Order of two Bloch levels at k = (1/2, 1/2, 0) in a body-centred orthorhombic lattice with space group Immm

A particle in the infinite continuum has H = −∇² + V, with

V = 0.6 C₁ − 0.5 C₂ − 0.3 C₃
C₁ = cos x cos z
C₂ = cos y cos z
C₃ = cos 2z

The coordinates are the phases bᵢ·r of the conventional cell's reciprocal basis, so ∇² = ∂x² + 1.5∂y² + 0.5∂z², with energies in units of ħ²b₁²/2m. Reciprocal vectors G = (h, j, l) have integer entries with h + j + l even, and |G|² = h² + 1.5j² + 0.5l².

At Bloch vector k = (1/2, 1/2, 0), sector A is even under (x, y, z) → (x, y, −z) and (−x, −y, −z). Sector B is even under (x, y, −z), and odd under (−x, −y, z). Bound their lowest levels, E_A and E_B, and Δ = E_B − E_A.

Bounds are rounded outwards (lower ones down, upper ones up). Percentages and bounds on Δ come from the printed numbers.

Term by term, V ≥ v = −(0.6×1 + 0.5×1 + 0.3×1) = −1.4.

Sector A has symmetrized waves of kinetic energy 0.625, 1.125, 2.625, …, of which nine are needed.

function | kinetic energy t | mean square
f₁ = cos(x/2 + y/2) | 0.625 | 1/2
f₂ = cos(x/2 − y/2) cos z | 1.125 | 1/4
f₃ = cos(x/2 + y/2) cos 2z | 2.625 | 1/4
f₄ = cos(3x/2 + y/2) cos z | 3.125 | 1/4
f₅ = cos(x/2 + 3y/2) cos z | 4.125 | 1/4
f₆ = cos(x/2 − y/2) cos 3z | 5.125 | 1/4
f₇ = cos(3x/2 + y/2) cos 3z | 7.125 | 1/4
f₈ = cos(x/2 + 3y/2) cos 3z | 8.125 | 1/4
f₉ = cos(x/2 + y/2) cos 4z | 8.625 | 1/4

C₁f₁ = (1/2) f₂ + (1/2) f₄
C₂f₁ = (1/2) f₂ + (1/2) f₅
C₃f₁ = f₃
Vf₁ = 0.05 f₂ − 0.3 f₃ + 0.3 f₄ − 0.25 f₅
C₁f₃ = (1/4) f₂ + (1/4) f₄ + (1/4) f₆ + (1/4) f₇
C₂f₃ = (1/4) f₂ + (1/4) f₅ + (1/4) f₆ + (1/4) f₈
C₃f₃ = (1/2) f₁ + (1/2) f₉
Vf₃ = −0.15 f₁ + 0.025 f₂ + 0.15 f₄ − 0.125 f₅ + 0.025 f₆ + 0.15 f₇ − 0.125 f₈ − 0.15 f₉

So f₁ has energy θ = 0.625, and squared couplings (after normalization) w₂ = 0.05²/2 = 0.00125, w₃ = 0.3²/2 = 0.045, w₄ = 0.3²/2 = 0.045 and w₅ = 0.25²/2 = 0.03125. Orthogonal to f₁ and f₃, H ≥ t + v ≥ 1.125 − 1.4 = −0.275. So E = −0.277 is a lower bound if the Schur complement of H − E on f₁ and f₃ is nonnegative. Each other function lowers that by at most the product of its couplings over t + v − E, which leaves 1/2 × [[a, b], [b, c]], with
a = 0.902 − 0.00125/0.002 − 0.045/2.002 − 0.03125/3.002 ≥ 0.2441
c = 1.451 − 0.0003125/0.002 − 0.01125/2.002 − 0.0078125/3.002 − 0.0003125/4.002 − 0.01125/6.002 − 0.0078125/7.002 − 0.01125/7.502 ≥ 1.2819
|b| = |−0.15 − 0.000625/0.002 − 0.0225/2.002 − 0.015625/3.002| ≤ 0.479
As a > 0 and ac ≥ b², E_A ≥ −0.277. From above, f₁ + u f₃ has energy (0.625 − 0.3 u + 1.3125 u²)/(1 + 0.5 u²), and u = 0.15 gives E_A ≤ 0.603.

Sector B starts at t = 0.625, 1.125, 2.625, …, of which ten are needed.

function | t | mean square
g₁ = sin(x/2 + y/2) | 0.625 | 1/2
g₂ = sin(x/2 − y/2) cos z | 1.125 | 1/4
g₃ = sin(3x/2 − y/2) | 2.625 | 1/2
g₄ = sin(x/2 + y/2) cos 2z | 2.625 | 1/4
g₅ = sin(3x/2 + y/2) cos z | 3.125 | 1/4
g₆ = sin(x/2 − 3y/2) | 3.625 | 1/2
g₇ = sin(x/2 + 3y/2) cos z | 4.125 | 1/4
g₈ = sin(3x/2 − y/2) cos 2z | 4.625 | 1/4
g₉ = sin(x/2 − y/2) cos 3z | 5.125 | 1/4
g₁₀ = sin(x/2 − 3y/2) cos 2z | 5.625 | 1/4

C₁g₁ = −(1/2) g₂ + (1/2) g₅
C₂g₁ = (1/2) g₂ + (1/2) g₇
C₃g₁ = g₄
Vg₁ = −0.55 g₂ − 0.3 g₄ + 0.3 g₅ − 0.25 g₇
C₁g₂ = −(1/4) g₁ + (1/4) g₃ − (1/4) g₄ + (1/4) g₈
C₂g₂ = (1/4) g₁ + (1/4) g₄ + (1/4) g₆ + (1/4) g₁₀
C₃g₂ = (1/2) g₂ + (1/2) g₉
Vg₂ = −0.275 g₁ − 0.15 g₂ + 0.15 g₃ − 0.275 g₄ − 0.125 g₆ + 0.15 g₈ − 0.15 g₉ − 0.125 g₁₀

Here θ = 0.625, and w₂ = 0.55²/2 = 0.15125, w₄ = 0.3²/2 = 0.045, w₅ = 0.3²/2 = 0.045 and w₇ = 0.25²/2 = 0.03125. Keeping g₁ and g₂, with E = 0.21 below 2.625 − 1.4:
a = 0.415 − 0.045/1.015 − 0.045/1.515 − 0.03125/2.515 ≥ 0.328
c = 0.3825 − 0.0603125/1.015 − 0.015625/2.015 − 0.01125/3.015 − 0.01125/3.515 − 0.0078125/4.015 ≥ 0.306
|b| = |−0.275 − 0.04125/1.015| ≤ 0.316
As a > 0 and ac ≥ b², E_B ≥ 0.21. From above, g₁ + u g₂ has energy (0.625 − 0.55 u + 0.4875 u²)/(1 + 0.5 u²), and u = 0.91 gives E_B ≤ 0.38.

So far −0.393 ≤ Δ ≤ 0.657, which leaves the order open. Now let P project on a sector's n functions of least kinetic energy, listed above or not. Ritz's upper bound ignores the rest. Schur's lower bound keeps the couplings to them, but lowers V to −1.4 among them. Aronszajn's lowers W = V + 1.4 ≥ 0 to WP(PWP)⁻¹PW, and also bounds the second level, which Temple's inequality needs.

sector | n | Ritz (upper) | Schur | Aronszajn | Temple | (upper − best lower)/splitting | time
A | 1 | 0.63 | −0.28 | −0.28 | no bound | 325% | 4 ms
A | 4 | 0.599 | 0.538 | 0.542 | 0.312 | 20% | 4 ms
A | 9 | 0.56692 | 0.56602 | 0.56606 | 0.55489 | 0.31% | 5 ms
A | 21 | 0.5662110 | 0.5662017 | 0.5662019 | 0.5659630 | 0.0032% | 6 ms
A | 47 | 0.56620277 | 0.56620273 | 0.56620273 | 0.56620100 | 1.4×10⁻⁵% | 8 ms
B | 1 | 0.63 | −0.43 | −0.33 | −9.16 | 343% | 4 ms
B | 4 | 0.321 | 0.266 | 0.272 | 0.188 | 17% | 4 ms
B | 9 | 0.2884 | 0.2855 | 0.2856 | 0.2740 | 1.0% | 4 ms
B | 21 | 0.286196 | 0.286159 | 0.286160 | 0.285816 | 0.013% | 5 ms
B | 47 | 0.28616347 | 0.28616338 | 0.28616338 | 0.28616199 | 3.2×10⁻⁵% | 8 ms

Hence −0.28003939 ≤ Δ ≤ −0.28003926, and B is lower. Among all the levels at this k (uncertified), E_A is band 2 and E_B is band 1.

First-order perturbation theory gives Δ = 0, missing the splitting. Second order gives 0.625 − 0.00125/0.5 − 0.045/2 − 0.045/2.5 − 0.03125/3.5 ≈ 0.5731 for A, which is provably too high, by about 2.5% of |Δ|. For B it gives 0.625 − 0.15125/0.5 − 0.045/2 − 0.045/2.5 − 0.03125/3.5 ≈ 0.2731, which is provably too low, by about 4.7% of |Δ|.

Against E_A ≈ 0.566203, at n = 9 the Ritz value, 0.566920, is 0.000717 too high and the Schur bound, 0.566023, is 0.000180 too low. The omitted part of the state has mean kinetic energy 6.7 and mean potential −0.3 (uncertified), where the bound assumes −1.4. Giving every omitted function the least of their kinetic energies, 5.625, makes the Schur bound 0.565737, which multiplies its error by 2.6.